Hydrogen in a hard sphere with a magnetic field

In atomic units and without spin, H = ½(p + A)² − 1/r, with A = 5(−y, x, 0), in the continuum ball r < 1, with ψ = 0 at its wall. Enclose E, the lowest level with L_z = 0 and odd parity in z. Levels are counted within that sector.

Bounds are rounded outwards (lower ones and floors down, upper ones up). Gaps come from the printed numbers.

Split off U = 12.5(x² + y²), which is at least 0 in the ball. The rest, including 5L_z, separates, and local energies bound its first levels:
level | orbital | at least
1 | 2p | 8.22
2 | 4f | 22.89
3 | 3p | 27.47

Try f = r(1 − r)Y(1, 0), where Y(ℓ, m) are normalized spherical harmonics with Condon–Shortley signs.
  (x² + y²)Y(1, 0) = r²[(2/5)Y(1, 0) − (2√21/35)Y(3, 0)], and ⟨r²⟩ = 5/12.
With ⟨½p²⟩ = 21/2 and ⟨1/r⟩ = 7/4, E ≤ 10.5 − 1.75 + 25/12 ≤ 10.84, and the variance is 42.47. Temple's bound E ≥ ⟨H⟩ − variance/(ρ − ⟨H⟩) needs a floor ρ under level 2 but above ⟨H⟩, and 22.89 is one.

To raise it, replace U by sU, so that every level rises with s. A floor ρ for one level then stays valid at larger s. There, each negative root of (H − ρ)v = μ(H − ρ)²v in a basis gives a floor ρ + 1/μ for one of the levels below (Lehmann). With 56 polynomials, and each s chosen beforehand from their Ritz values:
s | floor used | new floors, from level 1 | seconds, given the matrices
1 | 27.47 for level 3 | 9.89, 25.53 | 0.003
With ρ = 25.53 as the floor for level 2, the single function f gives E ≥ 10.833 − 42.47/14.70 ≥ 7.9. Two orthogonal functions, each normalized, do better:
function | row of H | row of H² | coefficient
r(1 − r)Y(1, 0) | 10.833, 4.260 | 159.826, 292.792 | 5
r(1 − r)(r − 5/8)Y(1, 0) | 4.260, 32.427 | 292.792, 1627.291 | −1
That mixture has ⟨H⟩ ≈ 260.652/26 ≈ 10.025, ⟨H²⟩ ≈ 2695.021/26 ≈ 103.655 and variance 3.15, so 9.82 ≤ E ≤ 10.03.

Lehmann's lower bound is Temple's for the best mixture. Here it and Ritz's upper bound use polynomials in r, x, y and z that vanish at the wall, and Δ ≈ 15.6 is the distance to level 2.
degree | functions | Lehmann from 22.89 | Lehmann from 25.53 | Ritz | gap/Δ | seconds, given the matrices
2 | 1 | 7.3 | 7.9 | 10.9 | 0.19 | 0.004
3 | 2 | 9.78 | 9.82 | 10.03 | 0.013 | 0.003
4 | 4 | 9.82 | 9.852 | 9.926 | 0.0047 | 0.004
5 | 6 | 9.8940 | 9.8952 | 9.8964 | 7.7e-5 | 0.004
6 | 9 | 9.8943 | 9.89540 | 9.89599 | 3.8e-5 | 0.004
8 | 16 | 9.8957822 | 9.8957869 | 9.8957891 | 1.4e-7 | 0.004

The best function has ⟨x² + y²⟩ ≈ 0.123 (f has 0.167), and its largest weights are 0.9935 on Y(1, 0), 0.0064 on Y(3, 0) and 1.3e-5 on Y(5, 0) (uncertified).

Scaling the applied field:
factor | steps in s | level 2's floor before | after | lower | upper
0.1 | 0 | 22.89 | 22.89 | 8.2412 | 8.2413
0.3 | 0 | 22.89 | 22.89 | 8.3853 | 8.3854
0.7 | 0 | 22.89 | 22.89 | 9.0768 | 9.0769
1 | 1 | 22.89 | 25.53 | 9.8957 | 9.8958
1.3 | 1 | 22.89 | 26.91 | 10.9101 | 10.9102